Band minimum with Rashba spin–orbit coupling and a Zeeman term, in a hexagonal lattice with plane group p31m

A spin-½ particle in the infinite plane has H = p² + 0.3 p₁σy − 0.3 p₂σx + 0.05 σz + V, where p₁ and p₂ are the components of −i∇ along ∇x and across it (on the side of ∇y), and

V = 0.8 C₁ + C₂ + 0.4 C₃
C₁ = sin(2x − y) − sin(x − 2y) − sin(x + y)
C₂ = cos 2x + cos 2y + cos(2x − 2y)
C₃ = cos(3x − 2y) + cos(3x − y) + cos(2x − 3y) + cos(2x + y) + cos(x − 3y) + cos(x + 2y)

The coordinates are the phases bᵢ·r of the cell's reciprocal basis, so ∇² = ∂x² + ∂x∂y + ∂y², with energies in units of ħ²b₁²/2m. Reciprocal vectors G = (h, j) have integer entries, and |G|² = h² + hj + j². Bound its least energy E₁ over all Bloch vectors.

Bounds are rounded outwards (lower ones down, upper ones up), and squared distances and the terms in a sum's upper bound are rounded up. Percentages come from the printed numbers.

Term by term V ≥ −(0.8×3 + 1×3 + 0.4×6) = −7.8, and subdividing the cell proves V ≥ v = −3.41. First bound E₀, the least energy of p² + V, whose eigenfunction is positive and so fully symmetric.

function | t = p² | mean square
f₁ = 1 | 0 | 1
f₂ = sin(2x − y) − sin(x − 2y) − sin(x + y) | 3 | 3/2
f₃ = cos 2x + cos 2y + cos(2x − 2y) | 4 | 3/2
f₄ = cos(3x − 2y) + cos(3x − y) + cos(2x − 3y) + cos(2x + y) + cos(x − 3y) + cos(x + 2y) | 7 | 3

C₁f₁ = f₂
C₂f₁ = f₃
C₃f₁ = f₄
Vf₁ = 0.8 f₂ + f₃ + 0.4 f₄

So f₁ has energy θ = 0, and squared couplings (after normalization) w₂ = 0.8²×(3/2) = 0.96, w₃ = 1²×(3/2) = 1.5 and w₄ = 0.4²×3 = 0.48. Orthogonal to f₁, p² + V ≥ t + v ≥ 1 − 3.41 = −2.41. By the Schur complement, any E below −2.41 with Σ w/(t + v − E) ≤ θ − E is a lower bound. At E = −2.411 the sum is 0.96/2.001 + 1.5/3.001 + 0.48/6.001 ≤ 0.4798 + 0.4999 + 0.0800 = 1.0597, and θ − E = 2.411, so E₀ ≥ −2.411. V averages 1 in f₃, so f₁ + u f₃ has energy (3 u + 7.5 u²)/(1 + 1.5 u²), and u = −0.19 gives E₀ ≤ −0.283. More functions give −0.66689 ≤ E₀ ≤ −0.66688.

Without V the least energy is min [p² − √(0.09 p² + 0.0025)] = −0.05, so E₁ ≥ −3.4600. Multiplying the minimizing spinor plane wave by that eigenfunction gives E₁ ≤ E₀ − 0.05 ≤ −0.7168. Completing squares, H = (p₁ + 0.15σy)² + (p₂ − 0.15σx)² − 0.045 + 0.05σz + V. A gauge field, even a matrix one, can't bring the kinetic energy below that of the spinor's modulus, so this diamagnetic inequality gives E₁ ≥ E₀ − 0.045 − 0.05 ≥ −0.7619. Or give a share s of p² to the spin terms and the rest to V, and add the two parts' least energies. These rows include the best of s = 0.1, 0.2, …, 0.9:

s | spin part ≥ | lattice part ≥ | E₁ ≥
0.2 | −0.1181 | −0.8057 | −0.9238
0.4 | −0.0674 | −1.0125 | −1.0799

V's symmetries, with the spin turned to match and time reversed for each reflection, leave 1/6 of the zone, a quadrilateral with corners Γ = (0, 0), M = (1/2, 0), M′ = (0, 1/2) and K = (1/3, 1/3). Keep 374 spinor waves, and use H ≥ p² − 0.3 |p| − 3.46 on the rest, with |p| ≥ |G| − max |k|, in a Schur complement at energy 0.4, to get a lower matrix. Cut the domain into cells, and let μ be the lower matrix's least eigenvalue at k, which is at most the lowest band there. For any point c, μ − |k − c|² is concave in k, so its least value at the corners bounds the whole cell. With rounded entries, eight triangles give E₁ ≥ −0.7391:

corners | μ there | c | squared distance to c | least difference
Γ, (0, 1/4), (1/12, 1/12) | −0.7310, −0.7114, −0.7254 | (0, 0.09) | 0.0081, 0.0256, 0.0065 | −0.7391
Γ, (1/4, 0), (1/12, 1/12) | −0.7310, −0.7113, −0.7254 | (0.09, 0) | 0.0081, 0.0256, 0.0065 | −0.7391
(0, 1/4), M′, (1/6, 1/6) | −0.7114, −0.6499, −0.7036 | (0.05, 0.23) | 0.0019, 0.0619, 0.0103 | −0.7139
(1/12, 1/12), (0, 1/4), (1/6, 1/6) | −0.7254, −0.7114, −0.7036 | (0.07, 0.11) | 0.0006, 0.0147, 0.0181 | −0.7261
(1/12, 1/12), (1/4, 0), (1/6, 1/6) | −0.7254, −0.7113, −0.7036 | (0.11, 0.07) | 0.0006, 0.0147, 0.0181 | −0.7260
(1/6, 1/6), M′, K | −0.7036, −0.6499, −0.6298 | (0.14, 0.23) | 0.0031, 0.0547, 0.0681 | −0.7067
(1/6, 1/6), M, K | −0.7036, −0.6499, −0.6298 | (0.23, 0.14) | 0.0031, 0.0547, 0.0681 | −0.7067
(1/4, 0), M, (1/6, 1/6) | −0.7113, −0.6499, −0.7036 | (0.23, 0.05) | 0.0019, 0.0619, 0.0103 | −0.7139

Ritz's value at Γ gives E₁ ≤ −0.730950. The slack is the distance to the best upper bound, as a share of E₀ − E₁ ≈ 0.0641. Now bisect the worst cell repeatedly, each half keeping its parent's bound if that is better. Here the corner values and distances aren't rounded.

method | E₁ ≥ | slack | time
diamagnetic | −0.7619 | 48% | –
sharing, s = 0.2 | −0.9238 | 301% | –
two triangles | −0.7714 | 63% | 0.3 s
eight triangles | −0.7384 | 12% | 1.8 s
30 triangles | −0.730954 | 0.0062% | 7.0 s

So −0.730954 ≤ E₁ ≤ −0.730950. The spin terms gain between 1.28 and 1.29 times what they do without V. At other couplings:

spin–orbit terms times | E₀ − E₁ | without V | a near-best k
0.5 | [0.0534, 0.0535] | 0.0500 | (0, 0)
1 | [0.0640, 0.0641] | 0.0500 | (0, 0)
1.5 | [0.0856, 0.0858] | 0.0630 | (0.06, 0.13)